An entropy bound for a polygonal well

(a) A particle in the plane has H = −∇² + N (ħ²/2m = 1), where N = max[2y − 3x, −2y, 3x − 2y, 3x]. Enclose its lowest energy E₀.
(b) As in (a), with N = max[4x, 2y − 3x, −2y, 3x − 2y].
(c) As in (a), with N = max[6x, 2y − 3x, −2y, 3x − 2y].

Bounds are rounded outwards (lower ones down, upper ones up). Percentage gaps come from the rounded numbers as printed.

(a) Cut the polygon N ≤ 1 into triangles from the origin. The polygon's sides are
  2y − 3x = 1 from (1/3, 1) to (−2/3, −1/2): area 1/4, |∇N|² = 13
  −2y = 1 from (−2/3, −1/2) to (0, −1/2): area 1/6, |∇N|² = 4
  3x − 2y = 1 from (0, −1/2) to (1/3, 0): area 1/12, |∇N|² = 13
  3x = 1 from (1/3, 0) to (1/3, 1): area 1/6, |∇N|² = 9
So its area is A = 1/4 + 1/6 + 1/12 + 1/6 = 2/3, and |∇N|² has the mean μ = (13/4 + 2/3 + 13/12 + 3/2)/(2/3) = 39/4.

The logarithmic Sobolev inequality and Gibbs's principle give βE₀ ≥ 2 + ln(πβ/Z) for every β > 0, where Z = ∫exp(−βN) = 2A/β². The best β makes the right side 3. The logarithmic Sobolev bound is E₀ ≥ 3(π/(2eA))^(1/3) = 3(3π/(4e))^(1/3) > 2.86.

The state exp(−aN²/2) has the energy μa + √(π/(4a)). The best width of the trial state gives E₀ ≤ 3(πμ/16)^(1/3) = 3(39π/64)^(1/3) < 3.73.

So 2.86 ≤ E₀ ≤ 3.73, a gap of 23% of the upper bound. A grid gives about 3.15 (uncertified).

(b) The polygon's sides are
  4x = 1 from (1/4, −1/8) to (1/4, 7/8): area 1/8, |∇N|² = 16
  2y − 3x = 1 from (1/4, 7/8) to (−2/3, −1/2): area 11/48, |∇N|² = 13
  −2y = 1 from (−2/3, −1/2) to (0, −1/2): area 1/6, |∇N|² = 4
  3x − 2y = 1 from (0, −1/2) to (1/4, −1/8): area 1/16, |∇N|² = 13
So its area is A = 1/8 + 11/48 + 1/6 + 1/16 = 7/12, and |∇N|² has the mean μ = (2 + 143/48 + 2/3 + 13/16)/(7/12) = 155/14.

The logarithmic Sobolev bound is E₀ ≥ 3(π/(2eA))^(1/3) = 3(6π/(7e))^(1/3) > 2.99.

The best width of the trial state gives E₀ ≤ 3(πμ/16)^(1/3) = 3(155π/224)^(1/3) < 3.89.

So 2.99 ≤ E₀ ≤ 3.89, a gap of 23% of the upper bound. A grid gives about 3.27 (uncertified).

(c) The polygon's sides are
  6x = 1 from (1/6, −1/4) to (1/6, 3/4): area 1/12, |∇N|² = 36
  2y − 3x = 1 from (1/6, 3/4) to (−2/3, −1/2): area 5/24, |∇N|² = 13
  −2y = 1 from (−2/3, −1/2) to (0, −1/2): area 1/6, |∇N|² = 4
  3x − 2y = 1 from (0, −1/2) to (1/6, −1/4): area 1/24, |∇N|² = 13
So its area is A = 1/12 + 5/24 + 1/6 + 1/24 = 1/2, and |∇N|² has the mean μ = (3 + 65/24 + 2/3 + 13/24)/(1/2) = 83/6.

The logarithmic Sobolev bound is E₀ ≥ 3(π/(2eA))^(1/3) = 3(π/e)^(1/3) > 3.14.

The best width of the trial state gives E₀ ≤ 3(πμ/16)^(1/3) = 3(83π/96)^(1/3) < 4.19.

So 3.14 ≤ E₀ ≤ 4.19, a gap of 25% of the upper bound. A grid gives about 3.45 (uncertified).